Enclosing the natural occupation numbers of XeH₂

XeH₂ is linear, in the order H–Xe–H along z. It has Xe–H = 1.89 Å. Ĥ is the Coulomb Hamiltonian of 10 electrons (18 more are frozen) in 10 orbitals: 3σg² 2σu² 2πu⁴ 4σg² of Hartree–Fock (RHF) in def2-TZVP (whose core potential replaces a further 28 electrons, not counted in the labels), and the span of their 5 most occupied MP2 natural virtuals. Its rounded integrals define a finite-basis problem, not the continuum one. Energies are in mEh, with totals counted from E(RHF) = −329.223 Eh. The Fock levels are 3σg −1074, 2σu −610, 2πu −507, 4σg −308, 3σu 163, 2πg 447 and 2δg 509. Percentages are uncertified weights of vectors in excitations i → a of the RHF determinant (only the largest are listed).

ψ is the lowest of 2552 ¹Ag states (in D₂h), and n₁ ≥ … ≥ n₁₀ are the eigenvalues of its spin-summed one-electron density matrix. Given sharp floors L under its energy and β under the next level, bound them from the energies E and occupations of trial states φ: configuration interaction truncated by excitation rank. Bounds are rounded outwards. Widths are taken from the printed bounds; other table entries, intermediate steps and diagnostics use unrounded values.

As an exception, sums of occupations come from their rounded bounds. The margin (±) from Weyl's inequality is rounded up.

The second ¹Ag level (47% 4σg² → 3σu²), rounded down, is β = 315. A verified Cholesky factorization of Ĥ − β plus a rank-one term proves that only ψ lies below it (this step needs the whole matrix, and is not timed below). A converged Temple bound gives L ≈ −94.9864. By Eckart, the angle between φ and ψ has sin²θ ≤ (E − L)/(β − L). Half of any orbital's occupation is a probability, sin²α, and no measurement separates two states by more than their angle, so α moves by at most θ. By min–max this holds for each n_k.

CISD lies 6.3570 above L, so θ ≤ arcsin √(6.3570/409.986) ≈ 0.1249. Its n₆ = 0.0934 has α = 0.2178, so ψ's lies between 2 sin²(0.2178 − θ) and 2 sin²(0.2178 + θ), in [0.017, 0.226]. Its n₅ = 1.9126 has α = 1.3601, so ψ's lies between 2 sin²(1.3601 − θ) and 2 sin²(1.3601 + θ), in [1.783, 1.986]. Weyl's inequality with the trace distance gives only n₆ = 0.0934 ± 0.250, which does not even prove it positive. The last column divides by the uncertified true n₆ = 0.119.
φ | dimension | ms to find φ | E − L | θ ≤ | true θ (uncertified) | n₅ of φ | of ψ | n₆ of φ | of ψ | width/n₆
RHF | 1 | <0.1 | 95.0 | 0.503 | 0.31 | 2 | [1.536, 2] | 0 | [0, 0.464] | 3.9
CISD | 58 | 0.6 | 6.36 | 0.125 | 0.061 | 1.9126 | [1.783, 1.986] | 0.0934 | [0.017, 0.226] | 1.8
CISDT | 270 | 5 | 4.49 | 0.105 | 0.048 | 1.9055 | [1.797, 1.975] | 0.1009 | [0.029, 0.212] | 1.5
CISDTQ | 889 | 93 | 0.142 | 0.0186 | 0.0065 | 1.8885 | [1.870, 1.905] | 0.1179 | [0.100, 0.136] | 0.30
CISDTQ5 | 1663 | 490 | 0.0520 | 0.0113 | 0.0038 | 1.8880 | [1.877, 1.899] | 0.1183 | [0.107, 0.130] | 0.19
CISDTQ56 | 2282 | 1100 | 0.000645 | 0.00126 | 0.00036 | 1.8878 | [1.8866, 1.8890] | 0.1186 | [0.1174, 0.1199] | 0.021

With CISDTQ56's θ ≤ 0.00126:
occupation | φ's natural orbital | in φ | α | in ψ
n₁ | 100% 3σg | 1.9959 | 1.5257 | [1.99571, 1.99617]
n₂ | 100% 2σu | 1.9856 | 1.4858 | [1.98514, 1.98600]
n₃, n₄ | 100% 2πu | 1.9744 | 1.4574 | [1.9738, 1.9750]
n₅ | 100% 4σg | 1.8878 | 1.3316 | [1.8866, 1.8890]
n₆ | 100% 3σu | 0.1186 | 0.2460 | [0.1174, 0.1199]
n₇, n₈ | 100% 2δg | 0.0159 | 0.0892 | [0.01541, 0.01631]
n₉, n₁₀ | 100% 2πg | 0.0158 | 0.0890 | [0.01537, 0.01627]

The weak occupations, from n₆ on, add up to [0.1789, 0.1851], while 10 less the others gives [0.1788, 0.1850]. Between 0.02 and 1.98, a common rule for choosing active orbitals, lie n₃ to n₆, and provably no others. Lowering L by 0.1 would widen n₆ to [0.104, 0.134], by 1 to [0.076, 0.170] and by 10 to [0.016, 0.305].